5 + 10 unequal charges on the sphere S² with the logarithmic repulsion −ln r

15 classical particles lie on the unit sphere in ℝ³: 5 of kind A with charge q = 1 and 10 of kind B with charge q = 6. A pair at chord distance r has the energy qq′ times −ln r. Enclose the lowest total energy E₀.

Bounds are rounded outwards (lower ones down, upper ones up). Unless stated otherwise, gaps come from the printed bounds.

With t = x·y = 1 − r²/2, two unit charges have f(t) = −½ ln(2 − 2t). The zonal polynomials of S² are P₁ = t, P₂ = (3t² − 1)/2, P₃ = (5t³ − 3t)/2, P₄ = (35t⁴ − 30t² + 3)/8, … By the addition theorem, Σ_ij z_i z_j P_k(t_ij) ≥ 0 for any weights z.

First take z = q. Then any h = Σ c_k P_k ≤ f with c₁, c₂, … ≥ 0 gives E₀ ≥ [4225c₀ − 365h(1)]/2, as Σq = 65 and Σq² = 365. That is the Delsarte–Yudin problem for M = 845/73 ≈ 11.575 equal particles. If their low multipoles vanished, a particle's partners would have Σ t^j = M⟨t^j⟩ − 1, with the uniform average ⟨t^j⟩, that is −1, 2.8584, −1, 1.3151, −1, … The best h of degree m touches f at the nodes t of their Gauss or Radau rule, with weights w, and proves 182.5 Σ w f. The table uses the unrounded t and w.
m | t (w) | f(t) | lower bound
1 | −0.095 (10.58) | −0.3917 | −757
2 | −1 (2.56), 0.194 (8.02) | −0.6931, −0.2387 | −672.7
3 | −0.645 (4.9), 0.381 (5.67) | −0.5953, −0.1071 | −643.40
4 | −1 (0.93), −0.463 (4.74), 0.432 (4.91) | −0.6931, −0.5367, −0.06355 | −638.62

A single h touches f at the same t for all pairs, whatever their charges. Instead give pairs of the kinds a and b their own h_ab = c_ab + Σ G_k[a, b] P_k ≤ f. If the matrices G_k are positive semidefinite, each multipole term T_k = ½ Σ_ij q_i q_j G_k[a_i, a_j] P_k(t_ij) is nonnegative, and E is a constant plus Σ_pairs qq′(f − h_ab) + Σ T_k. A certificate of degree 4, checked in interval arithmetic, is
h_AA = −0.24109 + 0.6957 P₁ + 0.3283 P₂ + 0.1882 P₃ + 0.1033 P₄
h_AB = −0.23157 + 0.6538 P₁ + 0.2715 P₂ + 0.1203 P₃ + 0.041 P₄
h_BB = −0.24295 + 0.6145 P₁ + 0.2246 P₂ + 0.0769 P₃ + 0.0166 P₄
The G_k pass an exact positivity test, with determinants 5.3×10⁻⁵, 2.4×10⁻⁵, 4.9×10⁻⁷, 3.4×10⁻⁵. The constant is qq′c_ab for each pair, less ½q² Σ_k G_k[a, a] for each particle:
E₀ ≥ 10 × (−0.24109) + 300 × (−0.23157) + 1620 × (−0.24295) − 2.5 × 1.3155 − 180 × 0.9326 = −636.61765.

Semidefinite programs give the best certificates. The middle columns are the dual optimum's nearest shell with at least 0.05 partners, as t (partners), and are uncertified.
degree | A around A | A around B | B around B | lower bound | seconds
1 | 0.058 (4) | −0.022 (5) | −0.109 (9) | −756 | 0.05
2 | 0.412 (4) | 0.3 (3.66) | 0.171 (6.87) | −671.9 | 0.07
4 | 0.784 (3.92) | 0.609 (1.74) | 0.383 (4.52) | −636.48 | 0.2
5 | 0.872 (1.63) | 0.636 (1.8) | 0.382 (4.46) | −635.591 | 0.2
6 | 0.876 (1.56) | 0.637 (1.81) | 0.381 (4.46) | −635.567 | 0.3
10 | 0.905 (0.42) | 0.674 (1.73) | 0.383 (4.33) | −635.043 | 0.5
18 | 0.896 (0.59) | 0.672 (1.7) | 0.385 (4.31) | −635.031 | 0.6

The best of 800 numerical descents (point group Cs) has its nearest pairs in these ranges (up to four in a row).
pairs | t (partners) | energy of all such pairs
A around A | 0.92 (0.8), 0.58 (0.4), 0.26 (1.6), 0.08 (0.8) | 0.145
A around B | 0.72 to 0.57 (1.6), 0.42 to 0.37 (0.4), −0.17 to −0.3 (1), −0.36 to −0.37 (0.4) | −79.781
B around B | 0.45 to 0.33 (4), 0.26 (0.2), −0.06 (0.2), −0.14 (0.4) | −554.965
So −635.031 ≤ E₀ ≤ −634.601. Relative to the correlation energy (the 261.8 saved over random positions), the gap is 1.5% with a single h of degree 4, and with matrices 46% at degree 1, 14% at 2, 0.72% at 4, 0.38% at 5, 0.37% at 6, 0.17% at 10 and 0.16% at 18.

From unrounded values, the last gap comes from f − h on BB pairs (23%), f − h on AB pairs (15%), T₉ (11%), T₆ (11%) and other terms, each no larger (40% in all). In the degree-18 certificate, the top eigenvectors of G₁, G₂, …, times the charges, weight a B 5.55, 4.7, 3.54, 2.17, 0.74, −0.24, −1.19, −1.48 times as much as an A, against the charge ratio 6.